A ladder of bounds on the lowest ¹A′, ³A′ and ³A″ levels of LiHeH₂⁵⁺ (60° rhombus, R = 1.25 bohr)

Two electrons move in the continuum around fixed nuclei: He, Li, H(1) and H(2) go round a rhombus of side R, whose angle at He is 60°, where R = 1.25. In atomic units Ĥ = h₁ + h₂ + 1/r₁₂, with h = −∇²/2 − 2/r_He − 3/r_Li − 1/r_H(1) − 1/r_H(2). Energies omit the nuclear repulsion, 1/1.25 + 2/1.25 + 2·3/1.25 + 6/1.25 + 2/2.165 ≈ 12.924. The point group is Cs, with He at (0.94, 0, 0), Li at (−0.24, 0.41, 0), H(1) at (−1.18, −0.41, 0) and H(2) at (0, −0.82, 0). In each of the sectors ¹A′ (totally symmetric), ³A′ and ³A″ (transforming like z), the levels are E₀ ≤ E₁ ≤ …, with each multiplet counted once. Enclose E₀.

Bounds are rounded outwards (lower ones and ρ down, upper ones up). Percentage gaps come from the printed numbers.

The simplest bound unites the centres. With the hydrogen-like g_A = −∇²/2 − 7/r_A, h = (2/7)g_He + (3/7)g_Li + (1/7)g_H(1) + (1/7)g_H(2), so dropping the repulsion and filling each g's shells gives at least −49 for singlets (1s²) and −30.625 for triplets (1s 2s). The states of h below −2.11 are counted by the eigenvalues above 1 of its Birman–Schwinger kernel. Expanding that in 1540 Sturmians, with a bound on the rest, shows that eigenvalue number 13 is at most 0.96, so there are only 12: 9×a′ + 3×a″. Gaussian orbitals |i⟩ approximate those, and 3×a″ + 6×a′ more, marked °, allow for correlation. Bounds on their residuals prove h ≥ Σ eᵢ|i⟩⟨i| − 2.11(1 − P), where P projects on all 21. These are the main ones used below, with their radius about the centre of charge, their mean inverse distance from each kind of centre (which shows where they sit) and their e:

orbital | √⟨r²⟩ | ⟨1/r_He⟩ | ⟨1/r_Li⟩ | ⟨1/r_H(1)⟩ | ⟨1/r_H(2)⟩ | e
1a′ | 0.703 | 0.90 | 2.87 | 0.80 | 0.87 | −7.800
2a′ | 1.08 | 2.01 | 1.12 | 0.55 | 0.91 | −5.393
3a′ | 1.18 | 0.76 | 1.00 | 1.11 | 1.30 | −4.467
1a″ | 1.28 | 0.76 | 0.96 | 0.65 | 0.76 | −3.725
4a′ | 1.6 | 0.72 | 0.90 | 1.04 | 0.79 | −3.426
5a′ | 1.7 | 0.77 | 0.81 | 0.61 | 0.73 | −2.928
2a″ | 1.8 | 0.69 | 0.65 | 0.58 | 0.58 | −2.479
3a″ | 1.9 | 0.54 | 0.63 | 0.55 | 0.65 | −2.342
4a″° | 1.6 | 0.73 | 1.03 | 0.60 | 0.74 | −1.873

¹A′ has 15·16/2 (a′⊗a′) + 6·7/2 (a″⊗a″) = 141 configurations. ³A′ has 15·14/2 (a′⊗a′) + 6·5/2 (a″⊗a″) = 120 configurations. ³A″ has 15·6 (a′⊗a″) = 90 configurations. Without repulsion a configuration has its bare energy, the sum of its e. A state with an electron outside P is only known to lie above −7.800 − 2.11 = −9.910, a ceiling on every bound from these orbitals. Bazley's projection restores part of the repulsion: by Cauchy–Schwarz, 1/r₁₂ is at least the operator that is (Q r₁₂ Q)⁻¹ on a set Q of configurations and 0 elsewhere, so that replacement lowers every level.

Alone in Q, a configuration is lifted by 1/⟨r₁₂⟩, which is less than its true ⟨1/r₁₂⟩, while the others stay at their bare energies. The lowest few are:

sector | configuration | bare | ⟨r₁₂⟩ | bare + 1/⟨r₁₂⟩ | ⟨1/r₁₂⟩
¹A′ | (1a′)² | −7.800 − 7.800 = −15.600 | 0.7664 | −14.30 | 1.79
¹A′ | 1a′ 2a′ | −7.800 − 5.393 = −13.193 | 1.174 | −12.34 | 1.16
¹A′ | 1a′ 3a′ | −7.800 − 4.467 = −12.267 | 1.249 | −11.47 | 1.04
¹A′ | 1a′ 4a′ | −7.800 − 3.426 = −11.226 | 1.491 | −10.56 | 0.891
³A′ | 1a′ 2a′ | −7.800 − 5.393 = −13.193 | 1.376 | −12.47 | 0.822
³A′ | 1a′ 3a′ | −7.800 − 4.467 = −12.267 | 1.397 | −11.55 | 0.825
³A′ | 1a′ 4a′ | −7.800 − 3.426 = −11.226 | 1.544 | −10.58 | 0.751
³A′ | 1a′ 5a′ | −7.800 − 2.928 = −10.728 | 1.655 | −10.12 | 0.710
³A″ | 1a′ 1a″ | −7.800 − 3.725 = −11.525 | 1.400 | −10.81 | 0.837
³A″ | 1a′ 2a″ | −7.800 − 2.479 = −10.279 | 1.855 | −9.74 | 0.628
³A″ | 1a′ 3a″ | −7.800 − 2.342 = −10.142 | 1.938 | −9.63 | 0.606
³A″ | 1a′ 4a″° | −7.800 − 1.873 = −9.673 | 1.543 | −9.02 | 0.847

With Q made of all configurations of the lowest orbitals (21 s in all), each sector's first two levels are bounded as follows:

orbitals | size of Q in ¹A′ | E₀ ≥ | E₁ ≥ | size of Q in ³A′ | E₀ ≥ | E₁ ≥ | size of Q in ³A″ | E₀ ≥ | E₁ ≥
1 | 1 | −14.296 | −13.193 | 0 | −13.193 | −12.267 | 0 | −11.525 | −10.279
2 | 3 | −14.259 | −12.278 | 1 | −12.467 | −12.267 | 0 | −11.525 | −10.279
3 | 6 | −14.243 | −12.275 | 3 | −12.466 | −11.550 | 0 | −11.525 | −10.279
4 | 7 | −14.239 | −12.274 | 3 | −12.466 | −11.550 | 3 | −10.810 | −10.279
6 | 16 | −14.210 | −12.268 | 10 | −12.456 | −11.536 | 5 | −10.803 | −10.279
9 | 31 | −14.201 | −12.237 | 22 | −12.440 | −11.531 | 14 | −10.797 | −10.142
12 | 51 | −14.196 | −12.228 | 39 | −12.436 | −11.516 | 27 | −10.791 | ceiling
16 | 88 | −14.151 | −12.210 | 72 | −12.419 | −11.504 | 48 | −10.756 | ceiling
21 | 141 | −14.098 | −12.151 | 120 | −12.402 | −11.491 | 90 | −10.743 | ceiling

For a normalized ψ of K symmetrized correlated Gaussians, λ = ⟨Ĥ⟩ is an upper bound and r = (Ĥ − λ)ψ is the residual. If λ < ρ ≤ E₁, then (Ĥ − E₀)(Ĥ − ρ) ≥ 0, which gives Temple's E₀ ≥ λ − ‖r‖²/(ρ − λ). Even with half its kinetic energy, h is certified to stay above −13.2. So with T the electrons' kinetic energy and any s > 0, Ĥ + c ≥ (T + s)/2 for c = 26.4 + s/2. Dividing the product by Ĥ + c discounts the residual's short wavelengths, and gives the weighted bound E₀ ≥ λ − μ(ρ + c)/(ρ − λ) for a certified μ ≥ 2⟨r|(T + s)⁻¹|r⟩. Both norms are rounded up far enough to cover the rounding of λ.

¹A′ has ρ = −12.151, s = 5 and c = 28.9:

K | λ | ‖r‖² | μ | Temple's bound | weighted bound | seconds
4 | −13.846 | 24.9 | 0.219 | −28.6 | −16.011 | 0.2
8 | −13.930 | 17.3 | 0.0920 | −23.66 | −14.797 | 0.5
16 | −13.966 | 11.3 | 0.0268 | −20.20 | −14.214 | 1
32 | −13.9771 | 5.22 | 0.00614 | −16.84 | −14.0335 | 2.3
64 | −13.97947 | 2.54 | 0.000981 | −15.37 | −13.98846 | 5.9
128 | −13.97982 | 1.09 | 0.000151 | −14.576 | −13.98121 | 18
256 | −13.979875 | 0.461 | 1.94×10⁻⁵ | −14.232 | −13.980053 | 63

In the last row ρ − λ = 1.828875, so the weighted bound subtracts 1.94×10⁻⁵·16.749/1.828875 ≤ 0.000178.

³A′ has ρ = −11.491, s = 5 and c = 28.9:

K | λ | ‖r‖² | μ | Temple's bound | weighted bound | seconds
4 | −12.246 | 22.4 | 0.214 | −42.0 | −17.181 | 0.2
8 | −12.330 | 14.7 | 0.0863 | −29.9 | −14.121 | 0.4
16 | −12.369 | 9.85 | 0.0364 | −23.6 | −13.091 | 0.9
32 | −12.384 | 6.25 | 0.00744 | −19.39 | −12.530 | 2.1
64 | −12.3878 | 2.79 | 0.00123 | −15.50 | −12.4117 | 6.3
128 | −12.38829 | 1.18 | 0.000197 | −13.71 | −12.39212 | 18
256 | −12.388356 | 0.404 | 2.64×10⁻⁵ | −12.839 | −12.388869 | 58

In the last row ρ − λ = 0.897356, so the weighted bound subtracts 2.64×10⁻⁵·17.409/0.897356 ≤ 0.000513.

³A″ has ρ = −9.91, s = 5 and c = 28.9:

K | λ | ‖r‖² | μ | Temple's bound | weighted bound | seconds
4 | −10.634 | 15.2 | 0.122 | −31.7 | −13.834 | 0.3
8 | −10.694 | 9.71 | 0.0497 | −23.1 | −11.898 | 0.8
16 | −10.715 | 6.20 | 0.0161 | −18.42 | −11.095 | 1.7
32 | −10.7227 | 3.58 | 0.00419 | −15.13 | −10.8207 | 3.5
64 | −10.7243 | 1.78 | 0.00104 | −12.92 | −10.7486 | 8.7
128 | −10.72473 | 0.755 | 0.000230 | −11.652 | −10.73010 | 29
256 | −10.72481 | 0.623 | 5.82×10⁻⁵ | −11.490 | −10.72617 | 110

In the last row ρ − λ = 0.81481, so the weighted bound subtracts 5.82×10⁻⁵·18.99/0.81481 ≤ 0.00136.

Here are the lower bounds together. In brackets is each one's gap to the best upper bound, relative to the ionization energy (the ion's ground energy, from a separate trial function, less this level's upper bound: −7.799 + 13.979 = 6.180 for ¹A′, −7.799 + 12.388 = 4.589 for ³A′, −7.799 + 10.724 = 2.925 for ³A″).

method | ¹A′ | ³A′ | ³A″
united centres | −49 (567%) | −30.625 (397%) | −30.625 (680%)
bare | −15.600 (26%) | −13.193 (18%) | −11.525 (27%)
Bazley, one configuration | −14.296 (5.1%) | −12.467 (1.7%) | −10.811 (2.9%)
Bazley, 21 orbitals | −14.098 (1.9%) | −12.402 (0.30%) | −10.743 (0.62%)
Temple | −14.232 (4.1%) | −12.839 (9.8%) | −11.490 (26%)
weighted | −13.980053 (0.0029%) | −12.388869 (0.011%) | −10.72617 (0.046%)
E₀ ∈ | [−13.980053, −13.979875] | [−12.388869, −12.388356] | [−10.72617, −10.72481]

³A′ − ¹A′ is in [1.591006, 1.591697], and the first row whose bound on ³A′ proves that order is "bare". ³A″ − ¹A′ is in [3.253705, 3.255243], and the first row whose bound on ³A″ proves that order is "bare". Adding at least 12.923 for the centres puts ¹A′ above −1.058, at least 6.164 above separated ground-state Li⁺ + He²⁺ + H⁺ + H⁺ (at most −(3 − 5/16)² ≤ −7.222, by a screened 1s² trial function). Adding at least 12.923 for the centres puts ³A′ above 0.534, at least 7.034 above separated ground-state Li²⁺ + He⁺ + H⁺ + H⁺ (−9/2 − 2 = −6.5). The lowest triplet is ³A′, as the same methods give ³A″ ≥ −10.72617. The last trial functions have these means, which are not bounds (Σ runs over the electrons, and equivalent centres are averaged):

state | kinetic energy | r₁₂ | 1/r₁₂ | Σ1/r_He | Σ1/r_Li | Σ1/r_H(1) | Σ1/r_H(2)
¹A′ | 6.944 | 0.922 | 1.454 | 1.954 | 5.035 | 1.580 | 1.787
³A′ | 7.467 | 1.43 | 0.784 | 2.900 | 3.913 | 1.345 | 1.755
³A″ | 5.852 | 1.53 | 0.761 | 1.641 | 3.680 | 1.418 | 1.599